Lower bounds from smaller clusters, for charges (+2, −2, +2, −1) of masses (∞, 2, 1.5, 1)

Four point charges move in continuous three-dimensional space, with H = Σ pᵢ²/2mᵢ + Σᵢ<ⱼ qᵢqⱼ/rᵢⱼ and ħ = 1. Particles 1 to 4 have charges +2, −2, +2, −1 and masses ∞, 2, 1.5, 1. E is the bottom of the spectrum. Labels such as 12 name groups of particles. Bound E by splitting H.

Bounds are rounded outwards (lower ones down, upper ones up). Gaps, and percentages of them, come from the printed numbers.

If H is split into pieces, E is at least the sum of their ground energies. An attraction −g/r with kinetic energy νk²/2, where the momentum k is conjugate to the separation, has the ground energy −g²/(2ν). An isolated pair has ν = 1/mᵢ + 1/mⱼ:
attracting pairs | g | ν | energy alone
12 | 4 | 0.5 | −16
14 | 2 | 1 | −2
23 | 4 | 7/6 | −48/7
34 | 2 | 5/3 | −1.2

Drop the repulsions (13, 24) and divide each particle's kinetic energy equally among its attractions. Rounded down, the pairs get ν₁₂ = 0.25; ν₁₄ = 0.5; ν₂₃ = 7/12; ν₃₄ = 5/6, so E ≥ −½[16/0.25 + 4/0.5 + 16/(7/12) + 4/(5/6)] ≥ −52.115. Better, particle 2 gives all to 12; 3 gives all to 23; 4 gives 0.5 to 14 and 0.5 to 34. Then ν₁₂ = ν₁₄ = ν₃₄ = 0.5; ν₂₃ = 2/3, and E ≥ −½[16/0.5 + 2 × 4/0.5 + 16/(2/3)] = −36.000.

Any combination Σcₙpₙ with cⱼ − cᵢ = 1 (and c₁ = 0) is conjugate to the separation of i and j. A semidefinite program picks
k₁₂ = p₂ + 0.29p₃ + 0.06p₄, ν₁₂ = 0.463
k₁₄ = 0.01p₂ + 0.07p₃ + p₄, ν₁₄ = 0.619
k₂₃ = −0.2p₂ + 0.8p₃ + 0.13p₄, ν₂₃ = 0.877
k₃₄ = −0.02p₂ − 0.29p₃ + 0.71p₄, ν₃₄ = 0.705
To three decimals, Σνk² is 0.498p₂² + 0.663p₃² + 0.991p₄² − 0.003p₂·p₃ + 0.002p₂·p₄ − 0.005p₃·p₄, and twice the kinetic energy is 0.5p₂² + 0.667p₃² + p₄². Unrounded, the latter minus the former is positive semidefinite. So E ≥ −½[16/0.463 + 4/0.619 + 16/0.877 + 4/0.705] ≥ −32.469.

A triple can also keep part of a repulsion. Each takes a positive part of the kinetic form, which fixes its three ν (rounded here, with their shares of the isolated values; the rest of each is spent in triples that lack that pair). Its energy is at least inf (hφ)/φ for its Hamiltonian h and any φ > 0 (Barta). Here log φ is a polynomial of 255 terms in compactified distances, and Bernstein expansions verify the infimum. With optimized shares:
124: potential −1.36/r₁₂ − 1.9/r₁₄ + 1.86/r₂₄, with ν₁₂ = 0.1694 (34%), ν₁₄ = 0.3399 (34%), ν₂₄ = 0.2902 (19%). Its pair 12 alone would have −5.459, and the triple is above −5.5035.
123: potential −2.64/r₁₂ − 3.88/r₂₃ + 3.92/r₁₃, with ν₁₂ = 0.3305 (66%), ν₂₃ = 0.7288 (62%), ν₁₃ = 0.1694 (25%). Its pair 12 alone would have −10.54, and the triple is above −10.6144.
234: potential −0.12/r₂₃ − 0.96/r₃₄ + 0.14/r₂₄, with ν₂₃ = 0.1772 (15%), ν₃₄ = 0.7789 (47%), ν₂₄ = 0.2131 (14%). Its pair 34 alone would have −0.5916, and the triple is above −0.6003.
134: potential −0.1/r₁₄ − 1.04/r₃₄ + 0.08/r₁₃, with ν₁₄ = 0.3411 (34%), ν₃₄ = 0.8518 (51%), ν₁₃ = 0.1199 (18%). Its pair 34 alone would have −0.6349, and the triple is above −0.6507.
So E ≥ −5.5035 − 10.6144 − 0.6003 − 0.6507 ≥ −17.369.

From above, the separately calculated fragments 12 + 34 give E ≤ −17.200, which 200 correlated Gaussians don't improve. Relative to that energy:
pieces | E ≥ | gap | seconds
pairs, equal shares | −52.115 | 203% | –
pairs, tuned shares | −36.000 | 109% | –
pairs, mixed momenta | −32.469 | 89% | 0.03
triples | −17.369 | 0.98% | 87
Thus −17.369 ≤ E ≤ −17.200, from the row for triples. Triples close 99% of the gap that pairs leave.

The rest is uncertified. The triples' own trial energies add up to −17.242, so up to about 75% of their gap comes from bounding them, and the rest from the splitting. With the repulsions dropped, the best triples would give about −31.6. The last column is the loss, relative to |E|, of the best splitting without that triple and its copies.
triple | loss without it
124 | 9.2%
123 | 52%
234 | under 0.5%
134 | under 0.5%